Density-matrix conditions for squaric acid in the Pariser–Parr–Pople model

The molecule is C₄H₂O₄, with the SMILES O=C1C(O)=C(O)C1=O. Its eight heavy atoms, numbered in that order, have one π orbital each, and the eight bonds are 1–2–3–4, 5–6, 7–8, 2–7, 3–5 and 5–7. The Hamiltonian is H = −t Σ hᵢⱼ + Σ εᵢnᵢ + U Σ nᵢ↑nᵢ↓ + Σ Vᵢⱼ(nᵢ − zᵢ)(nⱼ − zⱼ), where hᵢⱼ = Σσ (c†ᵢσ cⱼσ + h.c.) hops along a bond. Here t = 2.4 eV and U = 11.26 eV. The site energy εᵢ is −4 eV on oxygens 1 and 8, −12 eV on oxygens 4 and 6, and 0 elsewhere. The core charge zᵢ is 2 on atoms 4 and 6, and 1 elsewhere. The geometry is idealized as flat, with bonds of 1.4 Å, regular rings and radial bonds from the rings. The last sum has each pair of atoms once. At r Å apart, Vᵢⱼ is Ohno's form U/√(1 + (Ur/14.4)²) rounded to 0.01 eV, which at the shortest distances gives 7.59 eV at 1.40 Å, 6.11 eV at 1.98 Å and 4.99 eV at 2.59 Å.

We bound E₀, the lowest energy of this finite lattice model with 10 π electrons and any spin, by minimizing ⟨H⟩ under conditions that every two-electron density matrix obeys. The dual solutions are verified in interval arithmetic.

Bounds are rounded outwards (lower ones down, upper ones up, after a tiny safety margin that can shift even round values). Gaps, gains and their percentages come from the printed numbers.

The Hückel levels are −12.600, −12.400, −6.208, −4.877, −2.838, 0.796, 0.847 and 5.281 eV, so 10 free electrons close a shell below a gap of 3.634 eV. The best determinant found gives E₀ ≤ −48.4257 eV and a Lanczos vector of spin 0 over 3136 determinants gives E₀ ≤ −49.1888 eV, a correlation energy of 0.7631 eV.

Averaged over spin rotations and the symmetry (1↔8, 2↔7, 3↔5, 4↔6), the one- and two-electron density matrices have 580 distinct entries, which fix ⟨H⟩ and are tied by ⟨Σnᵢ⟩ = 10 and ⟨c†c(Σnᵢ − 10)⟩ = 0. Condition D asks for ⟨A†A⟩ ≥ 0 for every combination A of products cc, which gives blocks of 36 singlet and 28 triplet pairs. Alone, it lets all 45 electron pairs take the ground state of two electrons with the one-body terms divided by 9, after the products of charges are expanded. That energy is at least −7.6683 eV for a singlet and −7.6613 eV for a triplet, so E₀ ≥ 219.34 + 45×(−7.6683) = −125.7335 eV. This puts 4.05 electrons in one orbital.

Q does the same for c†c†, and G for c†c less a constant, with 64 charge and 64 spin operators. T1 and T2 ask for ⟨A†A + AA†⟩ ≥ 0 with A made of ccc or of c†cc, in which three-electron terms cancel; T2 has 512 spin-½ and 224 spin-3/2 operators. Symmetry splits the blocks further.

conditions | largest block | seconds | E₀ ≥ | gap/correlation energy
DQ | 20 | 0.3 | −53.073 | 509%
DG | 32 | 1.2 | −49.492 | 40%
DQG | 32 | 1.4 | −49.2908 | 13%
DQG + T1 | 84 | 4.6 | −49.2267 | 5.0%
DQG + T2 terms within a bond | 32 | 1.5 | −49.2908 | 13%
DQG + T2 terms on any two atoms | 88 | 2.4 | −49.2758 | 11%
DQG + T1 + T2 | 256 | 41 | −49.2008 | 1.6%

The optima found violate the missing conditions by these lowest eigenvalues, for A with a unit vector of coefficients over distinct products of spin orbitals.

optimum | Q (singlet, triplet) | G (charge, spin) | T1 (spin ½, 3/2) | T2 (spin ½, 3/2)
D | −2.3, −2.2 | −12, −16 | −3.3, −3.3 | −16, −16
DQ | imposed | −1.4, −0.92 | −0.42, −0.29 | −1.4, −1.1
DG | −0.046, −0.0083 | imposed | −0.043, −0.0097 | −0.051, −0.022
DQG | imposed | imposed | −0.0074, −0.0023 | −0.012, −0.0059
DQG + T1 | imposed | imposed | imposed | −0.0023, −0.0013

A most violated T2 operator at the DQG optimum has 1%, 33% and 66% of its weight on one, two and three atoms. Of the 0.0900 eV that T1 and T2 gain together, T1 alone brings 71% and T2 within bonds 0%. Taking one block out of DQG lowers its unrounded bound (in eV) by 2.194 for G's charge block, 0.149 for Q's singlets, 0.135 for G's spin block, 0.036 for D's singlets and 0.031 for Q's triplets, and by under 0.001 for D's triplets. Some of the uncertified optimal moments compare with the symmetry-averaged trial state's as follows.

moment | DQ | DQG | all five | trial state
⟨n₁⟩ | 1.295 | 1.416 | 1.419 | 1.419
⟨n₂⟩ | 1.064 | 0.743 | 0.736 | 0.735
⟨n₃⟩ | 1.161 | 1.009 | 1.010 | 1.010
⟨n₄⟩ | 1.480 | 1.832 | 1.835 | 1.836
⟨n₁↑n₁↓⟩ | 0.297 | 0.449 | 0.454 | 0.455
⟨n₂↑n₂↓⟩ | 0.135 | 0.098 | 0.104 | 0.105
⟨n₃↑n₃↓⟩ | 0.187 | 0.197 | 0.203 | 0.204
⟨n₄↑n₄↓⟩ | 0.480 | 0.833 | 0.837 | 0.838
⟨h₁₂⟩ | 0.519 | 1.536 | 1.549 | 1.552
⟨h₂₃⟩ | 0.482 | 0.747 | 0.744 | 0.743
⟨h₂₇⟩ | 0.685 | 0.562 | 0.551 | 0.548
⟨h₃₄⟩ | 0.480 | 0.786 | 0.781 | 0.780
⟨h₃₅⟩ | 0.408 | 1.250 | 1.267 | 1.272
⟨S₁·S₂⟩ | −0.053 | −0.302 | −0.296 | −0.296
⟨S₂·S₃⟩ | −0.075 | −0.074 | −0.067 | −0.066
⟨S₂·S₇⟩ | −0.180 | −0.044 | −0.037 | −0.035
⟨S₃·S₄⟩ | −0.011 | −0.047 | −0.045 | −0.045
natural occupation 4 | 1.452 | 1.957 | 1.962 | 1.963
natural occupation 5 | 1.263 | 1.888 | 1.894 | 1.897
natural occupation 6 | 0.988 | 0.107 | 0.101 | 0.098
natural occupation 7 | 0.979 | 0.060 | 0.053 | 0.051

As the electron number N varies, the first three rungs give these lower bounds.

N | best determinant | trial spin | E₀ ≤ | DQ | DG | DQG | last gap/correlation energy
8 | −44.775 | 0 | −45.951 | −67.101 | −46.373 | −46.184 | 20%
9 | −49.470 | 1/2 | −50.262 | −61.882 | −50.913 | −50.530 | 34%
10 | −48.4257 | 0 | −49.1888 | −53.073 | −49.492 | −49.2908 | 13%
11 | −40.080 | 1/2 | −40.470 | −41.958 | −41.075 | −40.649 | 46%
12 | −25.488 | 0 | −25.829 | −26.779 | −26.102 | −25.913 | 25%